A Delsarte–Yudin test of a cyclic code of length 24 and dimension 7 over GF(2) as a ground state of exp(−2r²) on S²³

N = 128 classical particles lie on the unit sphere in ℝ²⁴, and r is the chord between two. The energy E sums exp(−2r²) over all 8128 pairs, and E₀ is its minimum. The candidate is the sequences of length 24 over GF(2) that obey the linear recurrence with characteristic polynomial z⁷ + z⁴ + z³ + 1, with each symbol replaced by ±1 and the whole vector normalized.

Bounds are rounded outwards (lower ones down, upper ones up). Unlike other decimals, differences from a bound (also as percentages) use its printed value, and shares of the slack are rounded so that they add up.

Words that differ in w places have the inner product 1 − (1/12)w. The code is linear, and listing it gives each word's partners as 4 at w = 6, 3 at w = 8, 12 at w = 10, 88 at w = 12, 12 at w = 14, 3 at w = 16, 4 at w = 18, 1 at w = 24.

With t = x·y = 1 − r²/2, a pair has f(t) = exp(4t − 4). The zonal polynomials of S²³ are P₁ = t, P₂ = (24t² − 1)/23, P₃ = (26t³ − 3t)/23, P₄ = (728t⁴ − 156t² + 3)/575, … Decimals are calculated from unrounded values, and then rounded.
t | partners n | f | P₂ | P₃ | P₄
−1 | 1 | 0.0003354626 | 1 | −1 | 1
−1/2 | 4 | 0.002478752 | 5/23 | −7/92 | 19/1150
−1/3 | 3 | 0.00482795 | 5/69 | 1/621 | −433/46575
−1/6 | 12 | 0.009403563 | −1/69 | 41/2484 | −5/3726
0 | 88 | 0.01831564 | −1/23 | 0 | 3/575
1/6 | 12 | 0.03567399 | −1/69 | −41/2484 | −5/3726
1/3 | 3 | 0.06948345 | 5/69 | −1/621 | −433/46575
1/2 | 4 | 0.1353353 | 5/23 | 7/92 | 19/1150
So E/N = ½ Σ n f = 1.463616. The candidate's structure factors S_k = 1 + Σ n P_k are S₁ = 0, S₂ = 0, S₃ = 0, S₄ = 38864/15525, so it's a 3-design. Any configuration's S_k are sums of squares, and for h = Σ c_k P_k,
2E/N = 128c₀ − h(1) + Σ n (f − h) + Σ_(k≥1) c_k S_k.
A bound needs h ≤ f and c₁, c₂, … ≥ 0.

In an ideal 3-design, the 127 partners would have Σt = −1, Σt² = 13/3, Σt³ = −1. Gauss quadrature puts them at the roots of 309t² + 69t − 10, that is at −0.3234, 0.1001, with weights 32.38, 94.62. Let h touch f nearby. The divided differences of f at −1/3, −1/3, 1/7, 1/7 are
order 0: 0.00482795, 0.00482795, 0.03243324, 0.03243324
order 1: 0.0193118, 0.05797111, 0.129733
order 2: 0.08118455, 0.1506999
order 3: 0.1459822
Newton's products expand as
t + 1/3 = 1/3 + P₁
(t + 1/3)² = 11/72 + (2/3) P₁ + (23/24) P₂
(t + 1/3)²(t − 1/7) = 1/168 + (215/1638) P₁ + (253/504) P₂ + (23/26) P₃
So h = 0.02453735 + 0.09259611 P₁ + 0.1510826 P₂ + 0.1291381 P₃. The slack f − h = (t + 1/3)²(t − 1/7)² f⁽⁴⁾(ξ)/24 is nonnegative, like every derivative of f. Hence E₀/N ≥ (128c₀ − h(1))/2 ≈ (128 × 0.02453735 − 0.3973542)/2, and
1.3717 ≤ E₀/N ≤ 1.4637.

These bounds differ by 0.0920, which is 60% of the 0.153 saved over random positions. Of the slack, 25.3% comes from t = −1, 2.7% from t = −1/2, 2.3% from t = −1/6, 16.6% from t = 0, 0.2% from t = 1/6, 5.4% from t = 1/3 and 47.5% from t = 1/2. The candidate is not a ground state: numerical descent reaches a verified E/N ≤ 1.3820, which is below the candidate's E/N by 0.0816, or 89% of the gap. So 1.3717 ≤ E₀/N ≤ 1.3820.

Lower degrees give 1.12 (degree 1, contacts at −0.008) and 1.25 (degree 2, contacts at −1, 0.026).